Completing the square for a cubic potential in two dimensions

(a) A particle in two dimensions has H = −∇² + V with V = 4r³ + r²/2 + r/4 (ħ²/2m = 1). E₀ is its lowest energy with angular momentum ℓ = 2. Bound E₀ from below by factorizing H, and from above by a trial state.
(b) As in (a), with V = 4r³ + r²/2 + 2r.
(c) As in (a), with V = 4r³ + r²/2 + 9r.

Bounds are rounded outwards (lower ones down, upper ones up). Gaps, and the percentages by which bounds miss, come from the rounded numbers as printed.

(a) Writing ψ = r²e^(2iθ)f(r) makes f a radial function in 6 dimensions, with ∇²f = f″ + 5f′/r and weight r⁵.

For real W(r), integrating ‖f′ + Wf‖² by parts gives H = A†A + U, with A = d/dr + W and U = V + div W − W², where div W = W′ + 5W/r (it is enough to treat f that vanish near r = 0). As A†A ≥ 0, E₀ ≥ inf U, and a number lies under U if the difference can be written with no negative term.

With W = ar, U = 4r³ + (1/2 − a²)r² + r/4 + 6a, and inf U is largest near a = 2.65. For W = 8r/3,
  div W = 16 and W² = 64r²/9
  U = 4r³ − 119r²/18 + r/4 + 16
  U − 367/27 = 4r³ − 119r²/18 + r/4 + 65/27 = (r − 13/12)²(4r + 80/39) + r²/234 ≥ 0
so E₀ ≥ 367/27 > 13.592.

With W = kr + b + a/r, U = 4r³ + (1/2 − k²)r² + (1/4 − 2bk)r − 2ak − b² + 6k + (5b − 2ab)/r + (4a − a²)/r², and inf U is largest near a = 0.427, b = −1.27 and k = 3.51. For W = 7r/2 − 5/4 + 5/(12r),
  div W = 21 − 25/(4r) + 5/(3r²) and W² = 49r²/4 − 35r/4 + 215/48 − 25/(24r) + 25/(144r²)
  U = 4r³ − 47r²/4 + 9r + 793/48 − 125/(24r) + 215/(144r²)
  r²(U − 14) = 4r⁵ − 47r⁴/4 + 9r³ + 121r²/48 − 125r/24 + 215/144 = (r − 3/5)²[4r(r − 5/4)² + (61/20)(r − 703/610)² + 3433/732000] + (1/32)(r − 73/75)² + 43/12500 ≥ 0
so E₀ ≥ 14.

Upper bound. The mean energy of any trial state is at least E₀. The state f = e^(−a²r²/2) has ⟨rⁿ⁺²⟩/⟨rⁿ⟩ = (n + 6)/(2a²) and ⟨r⟩ = 15√π/(16a), and kinetic energy 3a². So ⟨H⟩ = 3a² + 105√π/(8a³) + 3/(2a²) + 15√π/(64a), which has a minimum near a = 1.66, and a = 5/3 gives E₀ ≤ 25/3 + 567√π/200 + 27/50 + 9√π/64 < 14.148.

So 14.000 ≤ E₀ ≤ 14.148, a gap of 1.0% of the height above the bottom of the well. Numerically (uncertified) E₀ ≈ 14.1234. On the same scale the lower bounds 13.592 and 14.000 miss it by 3.8% and 0.87%, and the upper by 0.17%. In the numerical state, and for the last W, ⟨A†A⟩ makes up 4% of E₀ − 14 and ⟨U − 14⟩ the other 96%.

(b) With W = ar, U = 4r³ + (1/2 − a²)r² + 2r + 6a, and inf U is largest near a = 2.78. For W = 11r/4,
  div W = 33/2 and W² = 121r²/16
  U = 4r³ − 113r²/16 + 2r + 33/2
  U − 463/30 = 4r³ − 113r²/16 + 2r + 16/15 = 4r(r − 1)² + (15/16)(r − 16/15)² ≥ 0
so E₀ ≥ 463/30 > 15.43.

Upper bound. The state f = e^(−a²r²/2) has ⟨rⁿ⁺²⟩/⟨rⁿ⟩ = (n + 6)/(2a²) and ⟨r⟩ = 15√π/(16a), and kinetic energy 3a². So ⟨H⟩ = 3a² + 105√π/(8a³) + 3/(2a²) + 15√π/(8a), which has a minimum near a = 1.70, and a = 17/10 gives E₀ ≤ 867/100 + 13125√π/4913 + 150/289 + 75√π/68 < 15.88.

So 15.43 ≤ E₀ ≤ 15.88, a gap of 2.8% of the height above the bottom of the well. Numerically (uncertified) E₀ ≈ 15.863. On the same scale the lower bound misses it by 2.7%, and the upper by 0.11%. In the numerical state, ⟨A†A⟩ makes up 7% of E₀ − 463/30 and ⟨U − 463/30⟩ the other 93%.

(c) With W = ar, U = 4r³ + (1/2 − a²)r² + 9r + 6a, and inf U is largest near a = 3.54. For W = 53r/15,
  div W = 106/5 and W² = 2809r²/225
  U = 4r³ − 5393r²/450 + 9r + 106/5
  U − 106/5 = 4r³ − 5393r²/450 + 9r = 4r(r − 3/2)² + 7r²/450 ≥ 0
so E₀ ≥ 106/5 = 21.2.

With W = br + a/r, U = 4r³ + (1/2 − b²)r² + 9r + 6b − 2ab + (4a − a²)/r², and inf U is largest near a = 0.0189 and b = 3.30. For W = 33r/10 + 1/(40r),
  div W = 99/5 + 1/(10r²) and W² = 1089r²/100 + 33/200 + 1/(1600r²)
  U = 4r³ − 1039r²/100 + 9r + 3927/200 + 159/(1600r²)
  r²(U − 67/3) = 4r⁵ − 1039r⁴/100 + 9r³ − 1619r²/600 + 159/1600 = (r − 1)²[4r(r − 1/3)² + (83/300)(r − 1/2)² + 47r/900] + (1/16)(r − 49/75)² + 1271/360000 ≥ 0
so E₀ ≥ 67/3 > 22.3333.

Upper bound. The state f = e^(−a²r²/2) has ⟨rⁿ⁺²⟩/⟨rⁿ⟩ = (n + 6)/(2a²) and ⟨r⟩ = 15√π/(16a), and kinetic energy 3a². So ⟨H⟩ = 3a² + 105√π/(8a³) + 3/(2a²) + 135√π/(16a), which has a minimum near a = 1.84, and a = 11/6 gives E₀ ≤ 121/12 + 2835√π/1331 + 54/121 + 405√π/88 < 22.4623.

So 22.3333 ≤ E₀ ≤ 22.4623, a gap of 0.57% of the height above the bottom of the well. Numerically (uncertified) E₀ ≈ 22.46081. On the same scale the lower bounds 21.2000 and 22.3333 miss it by 5.6% and 0.57%, and the upper by 0.0066%. In the numerical state, and for the last W, ⟨A†A⟩ makes up 3% of E₀ − 67/3 and ⟨U − 67/3⟩ the other 97%.